Anisotropic two-photon Rabi model with a Kerr term: bounds on ⟨a†a⟩

A doublet (σz = ±1, σ₊ = σ₋† = |↑⟩⟨↓|) couples to an untruncated oscillator a. In units of a's quantum,
H = a†a + σz + 0.1a†²a² + 0.2(a²σ₊ + a†²σ₋) + 0.1(a†²σ₊ + a²σ₋).
Enclose ⟨a†a⟩ in the lowest of the states that H connects to |0,↓⟩ (no quanta).

Bounds are rounded outwards (lower ones down, upper ones up), and pivots are rounded down. Widths come from the printed numbers.

a²σ₊ annihilates |0,↓⟩, and a†²σ₊ and a†²σ₋ alternately generate |0,↓⟩, |2,↑⟩, |4,↓⟩, |6,↑⟩, |8,↓⟩, …. In this chain d(n) = ⟨n|H|n⟩ and β(n) = ⟨n−1|H|n⟩², counting sites from 0.
|4j,↓⟩: d(2j) = 4j − 1 + 0.1(4j)(4j−1) = 1.6j² + 3.6j − 1, β(2j) = 0.04(4j)(4j−1).
|4j+2,↑⟩: d(2j+1) = (4j+2) + 1 + 0.1(4j+2)(4j+1) = 1.6j² + 5.2j + 3.2, β(2j+1) = 0.01(4j+2)(4j+1).
Thus d = −1, 3.2, 4.2, 10, 12.6, 20, 24.2, 33.2, … and β = 0, 0.02, 0.48, 0.3, 2.24, 0.9, 5.28, 1.82, ….

The lowest state is a trial state for H + εa†a, whose lowest level therefore obeys E(ε) ≤ E(0) + ε⟨a†a⟩. So E(0) is needed from above, and E(±ε) from below. The state ψ = (200, −7, 1) has Σψ² = 40050 and Σdψ² = −40000 + 156.8 + 4.2 = −39839, and the links subtract 2(1400√0.02 + 7√0.48) ≥ 405.6, so ⟨H⟩ ≤ (−39839 − 405.6)/40050 ≤ −1.0048. Its own value of a†a, (98 + 4)/40050 ≈ 0.00255, is no bound.

For ε = 0.05, d(2j) = 1.6j² + 3.8j − 1 and d(2j+1) = 1.6j² + 5.4j + 3.3. For any weight q > 0, a link can lower the energy by at most qψ(n)² + (β/q)ψ(n−1)², by a completed square. So H ≥ diag R, with R(n) = d(n) − q(n) − β(n+1)/q(n+1) and q(0) = 0. The weights q(2j) = 1.25(4j) and q(2j+1) = 1.25(4j+2) give
R(2j) = 1.6j² + 3.8j − 1 − 1.25(4j) − 0.008(4j+1) = 1.6j² − 1.232j − 1.008,
R(2j+1) = 1.6j² + 5.4j + 3.3 − 1.25(4j+2) − 0.032(4j+3) = 1.6j² + 0.272j + 0.704.
Beyond site 3, R(n) ≥ R(4) = 2.928 ≥ x = −1.0049, so there the pivots of H − x, eliminated inwards by p(n) = d(n) − x − β(n+1)/p(n+1), are at least q(n). From q(4) = 10, rounding down:
p(3): 11.3049 − 2.24/10 → 11.0809
p(2): 5.4049 − 0.3/11.0809 → 5.3778
p(1): 4.3049 − 0.48/5.3778 → 4.2156
p(0): 0.0049 − 0.02/4.2156 → 0.0001
All are positive, so E(0.05) ≥ −1.0049.

For ε = −0.05, d(2j) = 1.6j² + 3.4j − 1 and d(2j+1) = 1.6j² + 5j + 3.1. The same q gives R(2j) = 1.6j² − 1.632j − 1.008 and R(2j+1) = 1.6j² − 0.128j + 0.504. Beyond site 3, R(n) ≥ R(4) = 2.128 ≥ x = −1.0051, and from q(4) = 10:
p(3): 10.7051 − 2.24/10 → 10.4811
p(2): 5.0051 − 0.3/10.4811 → 4.9764
p(1): 4.1051 − 0.48/4.9764 → 4.0086
p(0): 0.0051 − 0.02/4.0086 → 0.0001
So E(−0.05) ≥ −1.0051.

Hence ⟨a†a⟩ ≥ (−1.0049 + 1.0048)/0.05 = −0.002 (which is trivial) and ⟨a†a⟩ ≤ (−1.0048 + 1.0051)/0.05 = 0.006. With more digits in the energies, and ⟨a†a⟩ ≈ 0.00245 as the scale:
last site kept | ε | lower | upper | width/⟨a†a⟩
1 | ±0.1 | 0.00 | 2.36 | 963
1 | ±0.01 | −0.009 | 0.014 | 9.4
1 | ±0.001 | −0.11 | 0.12 | 94
3 | ±0.1 | 0.00232 | 0.00259 | 0.11
3 | ±0.01 | 0.002433 | 0.002462 | 0.012
3 | ±0.001 | 0.002434 | 0.002461 | 0.011
5 | ±0.1 | 0.00232 | 0.00259 | 0.11
5 | ±0.01 | 0.002434 | 0.002461 | 0.011
5 | ±0.001 | 0.0024462 | 0.0024490 | 0.0011

The curvature −E″(0) ≈ 0.0026 adds about 0.0026|ε| to the width at small ε, while errors in the energies are divided by |ε|. From the row with last site 5 and ε = ±0.001, 0.0024462 ≤ ⟨a†a⟩ ≤ 0.0024490.